Spin-3/2 Ising model on the maple-leaf lattice, with J₁, J₁′, J₁″, J₂ and D

The infinite maple-leaf lattice consists of the integer points (x, y) with x + 3y not divisible by 7, with metric R² = x² + xy + y². Each site has a doubled spin S = ±1 or ±3, and H = Σ J SᵢSⱼ + Σ D Sᵢ², counting each pair once, with couplings labelled by symmetry class.

class | R² | example | pairs per site
1 | 1 | (1,0) to (2,0) | 1
1′ | 1 | (1,0) to (0,1) | 1
1″ | 1 | (0,1) to (1,1) | 1/2
2 | 3 | (−1,0) to (0,1) | 1

Bound the ground-state energy per site, E₀, for (J₁, J₁′, J₁″, J₂, D) = (5, −2, 3, −4, 1), (4, −2, −2, −1, 3), (3, −1, 3, −1, 3) and (4, 2, 3, 1, 3).

With spatial averages Q = ⟨S²⟩ and C = ⟨SᵢSⱼ⟩, the energy per site is E = J₁C₁ + J₁′C₁′ + (1/2)J₁″C₁″ + J₂C₂ + DQ. An inequality that holds in every state of a small cluster can be averaged over all the cluster's symmetry images. That makes it a linear constraint on these moments in any configuration, periodic or not. Below, a, b, c, … are the values on a cluster's sites, in order, and brackets give the classes of their pairs. Each step adds a constraint that the last optimum violates, and minimizes E again. The steps were picked from a wider search, with the final certificate known.

For (5, −2, 3, −4, 1), E = Q + 5C₁ − 2C₁′ + (3/2)C₁″ − 4C₂. Term by term, E ≥ −223/2 at the moments (Q, C₁, C₁′, C₁″, C₂) = (1, −9, 9, −9, 9).
On the pair a (−1,0), b (0,1) [in class 2], ⟨(a−b)²⟩ = 2Q − 2C₂, so L₁ = Q − C₂ ≥ 0. It was −8 at the last optimum; now linear programming gives E ≥ −207/2 at (9, −9, 9, −9, 9).
On the equilateral triangle a (1,0), b (2,0), c (1,1) [all pairs in class 1], ⟨(a+b+c)²⟩ = 3Q + 6C₁ ≥ 1, as the sum is odd, so L₂ = −1 + 3Q + 6C₁ ≥ 0. It was −28; now E ≥ −481/6 at (9, −13/3, 9, −9, 9).
On (1,0), (0,1), (1,1) [ac in class 1; ab in 1′; bc in 1″], (3b+2c−2a)² ≥ 1 gives L₃ = −1 + 17Q − 8C₁ − 12C₁′ + 12C₁″ ≥ 0. It was −88/3; now E ≥ −153/2 at (9, −13/3, 9, −59/9, 9).
On the sites of L₃, ⟨(3b+c−2a)²⟩ = 14Q − 4C₁ − 12C₁′ + 6C₁″, so L₄ = 7Q − 2C₁ − 6C₁′ + 3C₁″ ≥ 0. It was −2; now E ≥ −457/6 at (9, −13/3, 25/3, −65/9, 9).
On the sites of L₂, ab + ac + bc ≥ −9 in all 4³ states, so L₅ = 3 + C₁ ≥ 0. It was −4/3; now E ≥ −409/6 at (9, −3, 25/3, −19/3, 9).
On the sites of L₃, −ab − ac + bc ≥ −9 in all 4³ states, so L₆ = 9 − C₁ − C₁′ + C₁″ ≥ 0. It was −8/3; now E ≥ −129/2 at (9, −3, 9, −3, 9).
The certificate is E + 129/2 = L₁ + (13/2)L₅ + (3/2)L₆ + (1/2)(9 − C₁′) + 3(9 − C₂), in which no term is negative. From above, a search of periodic cells suggests S = −3 where 2x − y ≡ 1, 2, 3, 11, 12, 13 mod 14; otherwise S = +3 (12-site cell). Per cell SᵢSⱼ sums to −36 over 12, 108 over 12, −18 over 6 and 108 over 12 pairs, which matches the optimum, so E₀ = −129/2.
Relative to the ordering energy (a uniformly random configuration’s energy minus this one’s), 5 + 129/2 = 139/2, the gap went 68%, 56%, 23%, 17%, 17%, 5.3%, 0, and dropping one constraint reopens it to 1.2% (L₁), 12% (L₅) or 5.3% (L₆). For general couplings the multipliers are D on L₁, (2J₁ + J₁″)/2 on L₅, J₁″/2 on L₆, (−2J₁′ − J₁″)/2 on (9 − C₁′) and −J₂ − D on (9 − C₂). Varying D alone, the proof holds for 0 ≤ D ≤ 4.

For (4, −2, −2, −1, 3), E = 3Q + 4C₁ − 2C₁′ − C₁″ − C₂. With L₁ to L₆, E ≥ −79/3 at (41/12, −37/24, 9, 9, 41/12).
On the sites of L₃, (2a−2b+c)² ≥ 1 gives L₇ = −1 + 9Q + 4C₁ − 8C₁′ − 4C₁″ ≥ 0. It was −1013/12; now E ≥ −11 at (9, −3, 9, −1, 9).
On the sites of L₃, −ab + ac − bc ≥ −9 in all 4³ states, so L₈ = 9 + C₁ − C₁′ − C₁″ ≥ 0. It was −2; now E ≥ −571/53 at (429/53, −3, 475/53, −157/53, 429/53).
On the sites of L₃, 3a² + 3b² − 6ab + 2ac − 2bc ≥ 0 in all 4³ states, so L₉ = 3Q + C₁ − 3C₁′ − C₁″ ≥ 0. It was −140/53; now E ≥ −31/3 at (19/3, −3, 5, 1, 19/3).
The certificate is E + 31/3 = L₁ + (1/6)L₂ + 2L₅ + (1/2)L₈ + (1/2)L₉. Take S = −3 where x − 4y ≡ 1, 3, 4, 6, 12, 16 mod 21; S = +3 for 9, 10, 13, 15, 18, 19; otherwise S = −1 (18-site cell). Per cell SᵢSⱼ sums to −54 over 18, 90 over 18, 9 over 9 and 114 over 18 pairs, which matches the optimum, so E₀ = −31/3.
Relative to the ordering energy, 15 + 31/3 = 76/3, the gap went 63%, 2.6%, 1.7%, 0, and dropping one constraint reopens it to 11% (L₁), 11% (L₅), 2.6% (L₈) or 1.7% (L₉). Dropping just L₂ costs nothing. As C₂ = 19/3 − L₁ + (1/3)L₂ − 2L₅, any configuration within ε of E₀ has 19/3 − ε ≤ C₂ ≤ 19/3 + 2ε.

For (3, −1, 3, −1, 3), E = 3Q + 3C₁ − C₁′ + (3/2)C₁″ − C₂. With L₁ to L₉, E ≥ −211/18 at (19/3, −3, 17/9, −9, 19/3).
On (0,1), (1,1) [in class 1″], ⟨(a+b)²⟩ = 2Q + 2C₁″, so L₁₀ = Q + C₁″ ≥ 0. It was −8/3; now E ≥ −187/18 at (19/3, −3, 41/9, −19/3, 19/3).
On the sites of L₃, 3a² + 9b² + 3c² − 12ab − 8ac + 12bc ≥ −9 in all 4³ states, so L₁₁ = 9 + 15Q − 8C₁ − 12C₁′ + 12C₁″ ≥ 0. It was −8/3; now E ≥ −61/6 at (19/3, −3, 13/3, −19/3, 19/3).
On the sites of L₃, 3b² + 3c² − 2ab − 2ac + 6bc ≥ 0 in all 4³ states, so L₁₂ = 3Q − C₁ − C₁′ + 3C₁″ ≥ 0. It was −4/3; now E ≥ −59/6 at (19/3, −3, 5, −17/3, 19/3).
The certificate is E + 59/6 = L₁ + (5/48)L₂ + (25/8)L₅ + (1/16)L₁₁ + (1/4)L₁₂. Take S = −3 where x − 4y ≡ 1, 4, 5, 16, 17, 20 mod 21; S = +3 for 3, 6, 9, 12, 15, 18; otherwise S = +1 (18-site cell). Per cell SᵢSⱼ sums to −54 over 18, 90 over 18, −51 over 9 and 114 over 18 pairs, which matches the optimum, so E₀ = −59/6.
Relative to the ordering energy, 15 + 59/6 = 149/6, the gap went 7.6%, 2.2%, 1.3%, 0, and dropping one constraint reopens it to 11% (L₁), 2.7% (L₂), 12% (L₅), 0.67% (L₁₁) or 1.3% (L₁₂). For general couplings the multipliers are −J₂ on L₁, (6J₁′ − 7J₁″ + 16J₂ + 16D)/48 on L₂, (24J₁ − 30J₁′ + 23J₁″ − 48J₂ − 48D)/24 on L₅, (−6J₁′ − J₁″)/48 on L₁₁ and (2J₁′ + J₁″)/4 on L₁₂. Varying J₁′ alone, the proof holds for −3/2 ≤ J₁′ ≤ −1/2.

For (4, 2, 3, 1, 3), E = 3Q + 4C₁ + 2C₁′ + (3/2)C₁″ + C₂. With L₁ to L₁₂, E ≥ −59/2 at (19/3, −3, −9, −19/3, −9).
On (1,−1), (−1,0), (0,1) [all pairs in class 2], ab + ac + bc ≥ −9 in all 4³ states, so L₁₃ = 3 + C₂ ≥ 0. It was −6; now E ≥ −47/2 at (19/3, −3, −9, −19/3, −3).
On a (1,0), b (−1,1), c (0,1), d (1,1) [ad in 1; ac, bc in 1′; cd in 1″; ab in 2; bd in a further class 3′, with R² = 4], ⟨(2a+b+2c+2d)²⟩ = 13Q + 8C₁ + 12C₁′ + 8C₁″ + 4C₂ + 4C₃′ ≥ 1, so −1 + 13Q + 8C₁ + 12C₁′ + 8C₁″ + 4C₂ + 4C₃′ ≥ 0. On a (2,−1), b (1,0), c (2,0), d (0,1), e (1,1), f (2,1) [bc, be, ce in 1; ac, bd, ef in 1′; ab, cf, de in 1″; ae, bf, cd in a further class 2′, with R² = 3; ad, af, df in 3′], ⟨(a+2b+c+d+e−f)²⟩ = 9Q + 10C₁ + 4C₁′ + 4C₁″ − 2C₃′ ≥ 1, so −1 + 9Q + 10C₁ + 4C₁′ + 4C₁″ − 2C₃′ ≥ 0. Adding these two with weights 1 and 2 cancels C₃′ and leaves L₁₄ = −3 + 31Q + 28C₁ + 20C₁′ + 16C₁″ + 4C₂ ≥ 0. It was −184; now E ≥ −25/4 at (19/3, −3, −9, 31/6, −3).
On a (1,0), b (−1,1), c (0,1), d (1,1) [ad in 1; ac, bc in 1′; cd in 1″; ab in 2; bd in 3′], ⟨(2a+2b+2c+d)²⟩ = 13Q + 4C₁ + 16C₁′ + 4C₁″ + 8C₂ + 4C₃′ ≥ 1, so −1 + 13Q + 4C₁ + 16C₁′ + 4C₁″ + 8C₂ + 4C₃′ ≥ 0. On a (2,−1), b (1,0), c (2,0), d (0,1), e (1,1), f (2,1) [bc, be, ce in 1; ac, bd, ef in 1′; ab, cf, de in 1″; ae, bf, cd in 2′; ad, af, df in 3′], ⟨(a+2b+c+d+e−f)²⟩ = 9Q + 10C₁ + 4C₁′ + 4C₁″ − 2C₃′ ≥ 1, so −1 + 9Q + 10C₁ + 4C₁′ + 4C₁″ − 2C₃′ ≥ 0. Adding these two with weights 1 and 2 cancels C₃′ and leaves L₁₅ = −3 + 31Q + 24C₁ + 24C₁′ + 12C₁″ + 8C₂ ≥ 0. It was −170/3; now E ≥ −11/2 at (9, −3, −5, −5, −3).
On a (1,0), b (−1,1), c (0,1), d (1,1) [ad in 1; ac, bc in 1′; cd in 1″; ab in 2; bd in 3′], ⟨(2a+b+2c+d)²⟩ = 10Q + 4C₁ + 12C₁′ + 4C₁″ + 4C₂ + 2C₃′, so 5Q + 2C₁ + 6C₁′ + 2C₁″ + 2C₂ + C₃′ ≥ 0. On a (2,−1), b (1,0), c (2,0), d (0,1), e (1,1), f (2,1) [bc, be, ce in 1; ac, bd, ef in 1′; ab, cf, de in 1″; ae, bf, cd in 2′; ad, af, df in 3′], ⟨(a+2b+c+d+e−f)²⟩ = 9Q + 10C₁ + 4C₁′ + 4C₁″ − 2C₃′ ≥ 1, so −1 + 9Q + 10C₁ + 4C₁′ + 4C₁″ − 2C₃′ ≥ 0. Adding these two with weights 2 and 1 cancels C₃′ and leaves L₁₆ = −1 + 19Q + 14C₁ + 16C₁′ + 8C₁″ + 4C₂ ≥ 0. It was −4; now E ≥ −82/15 at (33/5, −3, −44/15, −44/15, −3).
The certificate is E + 82/15 = (27/20)L₅ + (17/30)L₁₃ + (1/12)L₁₄ + (1/120)L₁₅ + (1/120)L₁₆. Take S = −3 at (2,−1), (5,0), (2,1), (3,2), (0,3), (0,5); S = +3 at (1,−1), (2,0), (−1,1), (0,2), (2,2), (0,4); S = −1 at (0,−1), (−1,0), (1,0), (0,1), (1,1), (1,3); otherwise S = +1, with periods (6,−2), (2,4) (24-site cell). Per cell SᵢSⱼ sums to −56 over 24, −56 over 24, −20 over 12 and −56 over 24 pairs, and the moments are (5, −7/3, −7/3, −5/3, −7/3), so −82/15 ≤ E₀ ≤ −23/6. The gap, (27/20)·(2/3) + (17/30)·(2/3) + (1/12)·4 + (1/120)·(4/3) + (1/120)·(4/3) = 49/30, comes from L₅ = 2/3, L₁₃ = 2/3, L₁₄ = 4, L₁₅ = 4/3 and L₁₆ = 4/3. The search did not close it.
Relative to the ordering energy, 15 + 23/6 = 113/6, the gap went 136%, 104%, 13%, 8.8%, 8.7%, and dropping one constraint widens it to 18% (L₅), 27% (L₁₃), 18% (L₁₄) or 8.8% (L₁₆). Dropping another loses only 0.029% (L₁₅) of that energy. The simpler choice of S = −1 where 2x − y ≡ 3, 11 mod 14; S = +1 for 4, 10; S = −3 for 2, 6, 8, 12; otherwise S = +3 (12-site cell) has moments (19/3, −3, −3, −1/3, −3), so the certificate's nonzero terms are L₁₄ = 32, L₁₅ = 64/3 and L₁₆ = 44/3, and it lies (1/12)·32 + (1/120)·(64/3) + (1/120)·(44/3) = 89/30 above the lower bound.

The searches whose results were kept took 0.5 s.